Squares of differential operators for a quartic dispersion

(a) On the line, with p = −i d/dx, let H = p⁴ + (1/2)p² + 2x². Enclose E₀, the infimum of ⟨H⟩.
(b) As in (a), with H = p⁴ + 3p² + 2x².
(c) As in (a), with H = p⁴ + 4p² + 2x².

Bounds are rounded outwards (lower ones down, upper ones up). Gaps and percentages come from the rounded numbers as printed.

(a) H is real, so take ψ real. Products are reduced by parts: ∫fψψ′ = −½∫f′ψ², ∫fψ′ψ″ = −½∫f′ψ′² and ∫fψψ″ = ∫(½f″ψ² − fψ′²).

The squares
  ‖ψ″ + (3/4)ψ‖² = ⟨p⁴ − (3/2)p² + 9/16⟩
  2‖ψ′ + xψ‖² = ⟨2p² + 2x² − 2⟩
add up to ⟨H − 23/16⟩, so E₀ ≥ 23/16 > 1.437.

The state e^(−3x²/8) has ⟨p⁴⟩ = 27/64, ⟨p²⟩ = 3/8 and ⟨x²⟩ = 2/3, so E₀ ≤ 27/64 + 3/16 + 4/3 = 373/192 < 1.943.

The state (1 − x²/8)e^(−x²/4) has ⟨p⁴⟩ = 131/272, ⟨p²⟩ = 29/68 and ⟨x²⟩ = 31/51, so E₀ ≤ 131/272 + 29/136 + 62/51 = 1559/816 < 1.911.

So 1.437 ≤ E₀ ≤ 1.911, a gap of 25% of the height above the least value of H's Weyl symbol (1.90). Numerically (uncertified) E₀ ≈ 1.9031. On the same scale the lower bound misses it by 25%, and the upper bounds 1.943 and 1.911 by 2.1% and 0.42%.

(b) The squares
  ‖ψ″ + (1/3)ψ‖² = ⟨p⁴ − (2/3)p² + 1/9⟩
  (11/3)‖ψ′ + (8/11)xψ‖² = ⟨(11/3)p² + (64/33)x² − 8/3⟩
  (2/33)‖xψ‖² = ⟨(2/33)x²⟩
add up to ⟨H − 23/9⟩, so E₀ ≥ 23/9 > 2.555.

The state e^(−x²/3) has ⟨p⁴⟩ = 1/3, ⟨p²⟩ = 1/3 and ⟨x²⟩ = 3/4, so E₀ ≤ 1/3 + 1 + 3/2 = 17/6 < 2.834.

So 2.555 ≤ E₀ ≤ 2.834, a gap of 9.9% of the height above the least value of H's Weyl symbol (2.82). Numerically (uncertified) E₀ ≈ 2.8215. On the same scale the lower bound misses it by 9.5%, and the upper by 0.44%.

(c) The squares
  ‖ψ″ + (1/3)ψ‖² = ⟨p⁴ − (2/3)p² + 1/9⟩
  (14/3)‖ψ′ + (9/14)xψ‖² = ⟨(14/3)p² + (27/14)x² − 3⟩
  (1/14)‖xψ‖² = ⟨(1/14)x²⟩
add up to ⟨H − 26/9⟩, so E₀ ≥ 26/9 > 2.888.

The state e^(−3x²/10) has ⟨p⁴⟩ = 27/100, ⟨p²⟩ = 3/10 and ⟨x²⟩ = 5/6, so E₀ ≤ 27/100 + 6/5 + 5/3 = 941/300 < 3.137.

So 2.888 ≤ E₀ ≤ 3.137, a gap of 8.0% of the height above the least value of H's Weyl symbol (3.13). Numerically (uncertified) E₀ ≈ 3.1303. On the same scale the lower bound misses it by 7.7%, and the upper by 0.21%.